Barta bounds for the odd (0,1) level of charges 1 and 1 in a plane at R = 4

An electron in ℝ² has H = −½Δ − 1/r_A − 1/r_B in atomic units, with A and B fixed 4 apart. With ξ = (r_A+r_B)/4 and η = (r_B−r_A)/4, the odd (0,1) state is y f(ξ)g(η), y being the coordinate across the axis, where f has no node and g has one node. We enclose its energy E without any integral.

Bounds are rounded outwards (lower ones down, upper ones up). Gaps come from the printed bounds.

For E = −(1/8)p², 2r_Ar_B(H−E) acts on fg as the sum of
X = −(ξ²−1)∂² − 3ξ∂ + p²(ξ²−1) − 8ξ and Y = −(1−η²)∂² + 3η∂ + p²(1−η²).
X's lowest eigenvalue α and Y's second β grow with p and cancel at this level, so α + β ≥ 0 at some p proves E ≥ −(1/8)p². Barta's inequality, applied between the nodes, keeps them within the ranges of Xf/f and Yg/g for trial functions with the right numbers of nodes. These ratios have poles unless Xf and Yg vanish at the nodes.

From below, take p = 1.705, t = (ξ−1)/(ξ+1) in [0,1), and f = (ξ+1)^(0.85) e^(−1.705ξ)h(t). Then Xf/f has the term (3.41×2.35 − 8)ξ ≥ 0.0135, and the rest is −4.1735 − 1.1475t − [t(1−t)²h″ + (1.5 − 7.12t − 1.2t²)h′]/h. Put h = exp(∫v dt) with v = 0.15. That makes the rest
−4.3985 − 0.102t + 0.225t² − 0.0225t³,
whose turning and end values are −4.3985 at t = 0, −4.4103 at 0.23 and −4.2980 at 1. Adding the ξ term's 0.0135, α ≥ −4.397.
Put g = ηexp(∫v dη) with v = 0.5η − 0.03η³. Then Yg/g = 2.9070 − 2.9070η² − (1−η²)(0.5 + 0.16η² − 0.03η⁴ + 0.0009η⁶) + 3η(0.5η − 0.03η³) − (−2 − 1.06η² + 0.06η⁴), the last bracket coming from differentiating the factor η. That is
4.4070 − 0.0070η² + 0.04η⁴ − 0.0309η⁶ + 0.0009η⁸,
whose turning and end values are 4.4070 at η = 0, 4.4067 at ±0.31, 4.4116 at ±0.89 and 4.4100 at ±1. So β ≥ 4.406, α + β ≥ 0.009, and E ≥ −(1/8)(1.705)² ≥ −0.3634. Here and below, coefficients are shown rounded, but each step and value uses the exact ones.

From above, take p = 1.69, and f = (ξ+1)^(0.86) e^(−1.69ξ)h(t). Then Xf/f has the term (3.38×2.36 − 8)ξ ≤ −0.0232, and the rest is −4.1968 − 1.1696t − [t(1−t)²h″ + (1.5 − 7.04t − 1.22t²)h′]/h. Put h = exp(∫v dt) with v = 0.14. That makes the rest
−4.4068 − 0.2036t + 0.21t² − 0.0196t³,
whose turning and end values are −4.4068 at t = 0, −4.4586 at 0.52 and −4.4200 at 1. Adding the ξ term's −0.0232, α ≤ −4.430.
Put g = ηexp(∫v dη) with v = 0.49η − 0.03η³. Then Yg/g = 2.8561 − 2.8561η² − (1−η²)(0.49 + 0.1501η² − 0.0294η⁴ + 0.0009η⁶) + 3η(0.49η − 0.03η³) − (−2.02 − 1.04η² + 0.06η⁴)
= 4.3861 − 0.0062η² + 0.0295η⁴ − 0.0303η⁶ + 0.0009η⁸,
whose turning and end values are 4.3861 at η = 0, 4.3857 at ±0.36, 4.3867 at ±0.73 and 4.3800 at ±1. So β ≤ 4.387, α + β ≤ −0.043, and E ≤ −(1/8)(1.69)² ≤ −0.3570.

At p = 1.705, α's floor −4.397 becomes −5.31 without the coefficient 0.15. At p = 1.705, β's floor 4.406 becomes 2.91 without the coefficient 0.5 and 4.382 without the coefficient −0.03. Without (ξ+1)^(0.85), Xf/f would fall like −2.885ξ and give no bound.

Tuning p and the polynomials in the two exponents, of the listed degrees in t and η, gives these bounds on E. It starts from a fit to the finite-difference results below. The slack is how far the floors lie under α and β at the true p.
degrees | lower | upper | gap/(−E) | slack under α, β | time
0, 0 | −0.522 | −0.281 | 67% | 0.9, 1 | 6 ms
0, 2 | −0.407 | −0.344 | 17% | 0.9, 0.01 | 40 ms
1, 4 | −0.3623 | −0.3604 | 0.52% | 0.003, 0.0006 | 70 ms
1, 6 | −0.3622 | −0.3604 | 0.50% | 0.003, 1×10⁻⁵ | 80 ms
2, 8 | −0.362036 | −0.362011 | 0.0069% | 0.0003, <10⁻⁶ | 0.1 s
3, 12 | −0.36201742 | −0.36201668 | 0.00020% | 2×10⁻⁶, <10⁻⁶ | 0.1 s

Finite differences, uncertified, give E ≈ −0.362017 and α = −β ≈ −4.404.